The vorticity at which a superconducting ring nucleates in a non-uniform field

The linearized Ginzburg–Landau operator H = (−i∇ − A)² − 16r² acts on the continuum ring 2/3 < r < 1, with ∂ψ/∂r = 0 at r = 2/3 and ∂ψ/∂r = 0 at r = 1. The field is B = 14 − 16r², in the hole too, plus a line of 0.25 flux quanta at the centre, so A_φ = 0.25/r + 7r − 4r³. Which angular factor e^(imφ) has the lowest level E, and what is E?

Bounds are rounded outwards (lower ones down, upper ones up). Gaps come from the printed numbers.

The enclosed flux is Φ = 0.25 + 7r² − 4r⁴ quanta, and sector m has the potential (m − Φ)²/r² − 16r². Since 833/324 ≤ Φ ≤ 3.3125, any m < 2 or m > 4 has a higher potential everywhere than the nearer of those two, and can't be lowest. Put r = 2/3 + (1/3)x and call the radial function f(x). For f > 0 obeying the boundary conditions, a sector's lowest level lies within the range of Hf/f (Barta). When its numerator and denominator are expanded in x^j(1 − x)^(n − j), with n the larger degree, Hf/f is a weighted mean of the ratios of their coefficients. Numerical solutions suggest separating the sectors at −10.8.

m = 3: Hf = [−(419904 + 419904x + 104976x²)f″ − (209952 + 104976x)f′ − (312455 + 801440x + 214952x² + 261248x³ + 125840x⁴ − 17920x⁵ − 20608x⁶ − 4096x⁷ − 256x⁸)f]/(46656 + 46656x + 11664x²), with f′(1) = 0 and f′(0) = 0.
  f = 10 + 3x² − 2x³, f′ = 6x − 6x²,
  Hf/f = (−5643974 − 6754688x + 1951963x² − 2502322x³ − 300376x⁴ − 174640x⁵ + 351056x⁶ + 346400x⁷ + 28544x⁸ − 28928x⁹ − 7424x¹⁰ − 512x¹¹)/(466560 + 466560x + 256608x² + 46656x³ − 58320x⁴ − 23328x⁵).
The ratios are −5643974/466560 ≈ −12.10, −68838402/5598720 ≈ −12.30, −376013487/30583008 ≈ −12.29, −1220151325/100333728 ≈ −12.16, −2623122264/219504816 ≈ −11.95, −3934377864/335958192 ≈ −11.71, −4210884738/366704496 ≈ −11.48, −3221242182/285149808 ≈ −11.30, −1727064666/154629648 ≈ −11.17, −617455710/55625616 ≈ −11.10, −132070743/11932272 ≈ −11.07, −12734901/1154736 ≈ −11.03, all below −10.8.

m = 2: Hf = [−(419904 + 419904x + 104976x²)f″ − (209952 + 104976x)f′ − (297551 + 480032x + 300488x² + 344192x³ + 136208x⁴ − 17920x⁵ − 20608x⁶ − 4096x⁷ − 256x⁸)f]/(46656 + 46656x + 11664x²).
  f = 13 + 3x² − 2x³, f′ = 6x − 6x²,
  Hf/f = (−6387587 − 4980704x + 239851x² − 3429922x³ − 1712104x⁴ − 198640x⁵ + 547664x⁶ + 379424x⁷ + 29312x⁸ − 28928x⁹ − 7424x¹⁰ − 512x¹¹)/(606528 + 606528x + 291600x² + 46656x³ − 58320x⁴ − 23328x⁵).
The ratios are −6387587/606528 ≈ −10.53, −75244161/7278336 ≈ −10.34, −400884474/39715920 ≈ −10.09, −1279354798/130041936 ≈ −9.84, −2726105034/283750128 ≈ −9.61, −4085086734/432956016 ≈ −9.44, −4404655368/471050640 ≈ −9.35, −3423510360/365141520 ≈ −9.38, −1880437275/197459856 ≈ −9.52, −693973737/70882128 ≈ −9.79, −154249110/15186528 ≈ −10.16, −15549570/1469664 ≈ −10.58, all above −10.8.

m = 4: Hf = [−(419904 + 419904x + 104976x²)f″ − (209952 + 104976x)f′ − (117407 + 1122848x + 129416x² + 178304x³ + 115472x⁴ − 17920x⁵ − 20608x⁶ − 4096x⁷ − 256x⁸)f]/(46656 + 46656x + 11664x²).
  f = 17 + 7x² − 6x³ + x⁴, f′ = 14x − 18x² + 4x³,
  Hf/f = (−7874575 − 12789856x + 7895583x² − 10396614x³ + 2071129x⁴ − 1289840x⁵ + 482440x⁶ + 709600x⁷ − 74384x⁸ − 77056x⁹ − 2176x¹⁰ + 2560x¹¹ + 256x¹²)/(793152 + 793152x + 524880x² + 46656x³ − 151632x⁴ − 23328x⁵ + 11664x⁶).
The ratios are −7874575/793152 ≈ −9.93, −107284756/10310976 ≈ −10.40, −652514783/61597584 ≈ −10.59, −2367289364/223412256 ≈ −10.60, −5744438027/547368192 ≈ −10.49, −9868844832/953345376 ≈ −10.35, −12350818746/1209055248 ≈ −10.22, −11373362496/1123849728 ≈ −10.12, −7659923193/759198096 ≈ −10.09, −3681369324/363193632 ≈ −10.14, −1197582975/116709984 ≈ −10.26, −236344716/22604832 ≈ −10.46, −21342933/1994544 ≈ −10.70, all above −10.8.

So the ground state has m = 3. Polynomials fitted to flatten Hf/f about the numerical energies, checked exactly, for it and for m = 4, which lies about 1.20 higher:
degree | E ≥ | E ≤ | m = 4 level ≥ | ≤ | E's gap/splitting | seconds
3 | −11.70 | −11.38 | −10.9 | −9.1 | 0.27 | 0.01
4 | −11.70 | −11.38 | −10.60 | −10.05 | 0.27 | 0.02
6 | −11.5439 | −11.5400 | −10.346 | −10.329 | 0.0033 | 0.02
8 | −11.54212 | −11.54187 | −10.33831 | −10.33764 | 2.1e-4 | 0.02
11 | −11.54199583 | −11.54199519 | −10.3379810 | −10.3379787 | 5.3e-7 | 0.03

The candidate sectors' lowest levels are about −9.875 (m = 2), −11.542 (m = 3) and −10.338 (m = 4).

The lowest sector as B is scaled, with the flux line fixed:
factor | m | lower | upper
0.3 | 1 | −11.6064 | −11.6063
0.55 | 2 | −11.5499 | −11.5498
0.85 | 3 | −11.4009 | −11.4008
1 | 3 | −11.5420 | −11.5419
1.1 | 3 | −11.3468 | −11.3467
So E is lower at factor 1 than at 0.85, although the field is stronger.